The lowest energy per electron in the attractive Hubbard model on a two-dimensional net with four-rings, hexagons and three sites per cell

Spin-½ electrons move on an infinite two-dimensional lattice with sites A, B and C in each cell. Each cell's bonds, with the far end's cell offset in brackets, are of four types:
  α: A–B, A–B(1,1)
  β: A–C
  γ: A–A(1,0)
  δ: C–C(1,0)
Coordination numbers are 5 for A, 2 for B, and 3 for C.

  H = −Σ_bonds t T_ij + Σ_sites U d_i,

with T_ij = Σ_σ (c†_iσ c_jσ + h.c.), n_i = n_i↑ + n_i↓ and d_i = n_i↑ n_i↓. Here t = 1 and U = −2. What is the least x = x_c for which H + xN ≥ 0 at every electron number N? Then −x_c is the infimum of the energy per electron.

Bounds are rounded outwards (lower ones down, upper ones up), and Lanczos's values of Δ up. Percentages come from the printed bounds.

A lower bound on x_c. A pair of energy Δ shows that x_c ≥ −Δ/2. At wave vector k the one-electron levels solve ε³ + (4 cos k₁)ε² − (1 − 2 cos 2k₁ + 2 cos(k₁ + k₂))ε − 4 cos k₁ − 2 cos k₂ − 2 cos(2k₁ + k₂) = 0. Apply 3 c†_A↑ c†_A↓ + c†_B↑ c†_B↓ + c†_C↑ c†_C↓, summed over the cells R with phase exp(ik·R) at k = (0, 0), to the empty lattice. Lanczos's recursion from this state has the diagonal elements −2, 0, 0, 0, ≈−0.046021 and squared couplings 16, 166/11, 12974/913, ≈12.059. Numbers marked ≈ are rounded from exact fractions, which the later steps use. Two vectors give Δ = −1 − √(1 + 16) ≤ −5.1231, and further ones −6.2189, −6.6999 and −6.9045.
A larger basis has every configuration, up to translation, that H reaches in a few steps from a pair within one site. With 139 of them, the lowest Δ is about −6.952 at k = (0, 0), −6.837 at (0, π/2), −6.700 at (0, π), −5.662 at (2π/3, −2π/3), −4.445 at (π, 0), −4.852 at (π, π/2) and −5.068 at (π, π). At k = (0, 0) the proved bounds are:
steps | configurations | x_c is at least
1 | 13 | 2.5615
2 | 37 | 3.1291
3 | 79 | 3.3664
4 | 139 | 3.4762
6 | 313 | 3.5822
9 | 709 | 3.6384
10 | 877 | 3.6472
One electron at k = (0, 0) has energy at most −3.6813, so x_c ≥ 3.6813, which is better.

An upper bound. Spread the terms of one cell of H + xN over equivalent places in a cluster operator h, or in several (I, II, …). The whole is then a positive sum of symmetric copies of these, so if the empty state is lowest in each, it is an exact ground state. The table has the least x for which this was proved, with each type of term's total shared equally and with the shares optimized. In equal sharing, each of several clusters counts once for every symmetric copy that it has per cell. Sites are named by position, so B10 is site B of cell (1,0).
row | sites | bonds | equal weights | optimized | excess over 3.6813 | seconds
(a) | A00 C00; A00 A10; C00 C10; A00 B00 | 1β; 1γ; 1δ; 1α | 5.525 | 4.125 | 12% | 0.1
(b) | A00 B00 C00; A00 C00 A10; A00 C00 C10 | 1α 1β; 1β 1γ; 1β 1δ | 4.712 | 4.060 | 10% | 0.3
(c) | A00 C00 C10; A00 B00 A10 | 1β 1δ; 1α 1γ | 4.472 | 4.055 | 10% | 0.1
(d) | A00 C00 A10 C10; A00 B00 C00 A10 | 2β 1γ 1δ; 1α 1β 1γ | 6.822 | 4.008 | 8.9% | 0.1
(e) | A00 C00 A10 C10; A00 B00 A11 B11 | 2β 1γ 1δ; 3α | 7.093 | 4.008 | 8.9% | 0.2
(f) | A00 B00 C00 A10 C10 | 1α 2β 1γ 1δ | 4.176 | 3.980 | 8.1% | 0.2
(g) | A00 B00 C00 A10 B10 C10 | 2α 2β 1γ 1δ | 3.959 | 3.959 | 7.5% | 0.2
(h) | A00 C00 A10 B10 C10 C20 | 1α 2β 1γ 2δ | 4.264 | 3.962 | 7.6% | 0.4
(i) | A00 C00 A10 B10 C10 A20 C20 | 1α 3β 2γ 2δ | 4.709 | 3.900 | 5.9% | 0.8
(j) | C00 A10 B10 C10 A20 C20 C30 | 1α 2β 1γ 3δ | 4.349 | 3.947 | 7.2% | 2
(k) | A00 C00 A10 B10 C10 A20 C20 B21 | 2α 3β 2γ 2δ | 4.668 | 3.883 | 5.5% | 4

Row (a), with sites numbered from 1 as listed, has bonds β 12 in I, γ 12 in II, δ 12 in III and α 12 in IV. At x = 4.13, take
  h on I = −T_12 + 0.231 d_1 − 2 d_2 + 0.472 n_1 + 2.127 n_2.
  h on II = −T_12 − 2.389(d_1 + d_2)/2 + 2.686(n_1 + n_2)/2.
  h on III = −T_12 + 2.003(n_1 + n_2)/2.
  h on IV = −2 T_12 + 0.158 d_1 − 2 d_2 + 0.972 n_1 + 4.13 n_2.
With 1, 2, … electrons the lowest levels are all positive: about 0.002, 0.003, 1.97, 3.43 on I; 0.34, 0.001, 1.83, 2.98 on II; 0.002, 0.003, 2.00, 4.01 on III; 0.003, 0.006, 4.67, 8.36 on IV. So x_c ≤ 4.13. The table's 4.125 has a separate certificate, not shown, with less rounded coefficients.

Row (b) has bonds α 12, β 13 in I, β 12, γ 13 in II and β 12, δ 23 in III. At x = 4.07, take
  h on I = −2 T_12 + 0.17 d_1 − 2 d_2 + 0.988 n_1 + 4.07 n_2 + 0.003 n_3.
  h on II = −0.813 T_12 − T_13 − 1.842 d_1 − 0.368 d_3 − 1.057 d_2 + 2.046 n_1 + 0.966 n_3 + 1.541 n_2.
  h on III = −0.187 T_12 − T_23 + 0.04 d_1 − 0.646 d_2 − 0.297 d_3 + 0.07 n_1 + 1.479 n_2 + 1.047 n_3.
The levels are all positive: about 0.003, 0.006, 0.01, 0.02, 4.63, 8.29 on I; 0.22, 0.005, 1.16, 1.85, 4.16, 5.84 on II; 0.003, 0.005, 0.23, 0.42, 2.49, 4.29 on III. So x_c ≤ 4.07. The table's 4.060 has a separate certificate.

Row (f) has bonds α 12, β 13 45, γ 14, δ 35. At x = 3.99, take
  h = −2 T_12 − 1.232 T_13 + 0.232 T_45 − T_14 − T_35 − 1.854 d_1 − 0.146 d_4 − 2 d_2 − 2.288 d_3 + 0.288 d_5 + 3.189 n_1 + 0.801 n_4 + 3.99 n_2 + 3.637 n_3 + 0.353 n_5.
The levels are all positive: about 0.005, 0.01, 0.02, 0.19, 1.75, 3.10, 6.51, 8.86, 13.83, 17.94. So x_c ≤ 3.99. The table's 3.980 has a separate certificate.

Row (g) has bonds α 12 45, β 13 46, γ 14, δ 36. At x = 3.96, take
  h = −2(T_12 + T_45)/2 − (T_13 + T_46)/2 − T_14 − T_36 − 2(d_1 + d_4)/2 − 2(d_2 + d_5)/2 − 2(d_3 + d_6)/2 + 3.96(n_1 + n_4)/2 + 3.96(n_2 + n_5)/2 + 3.96(n_3 + n_6)/2.
The levels are all positive: about 0.14, 0.002, 1.03, 1.69, 2.80, 3.58, 5.76, 7.61, 9.91, 11.84, 14.94, 17.76. So x_c ≤ 3.96. The table's 3.959 has a separate certificate.

Row (k) is best, and equal weights reach only 3.959. Result: 3.6813 ≤ x_c ≤ 3.883. So no larger complex can lie more than 0.2017 per electron below the best of the trial states. The upper bound comes from row (k), by a separate certificate that is not shown.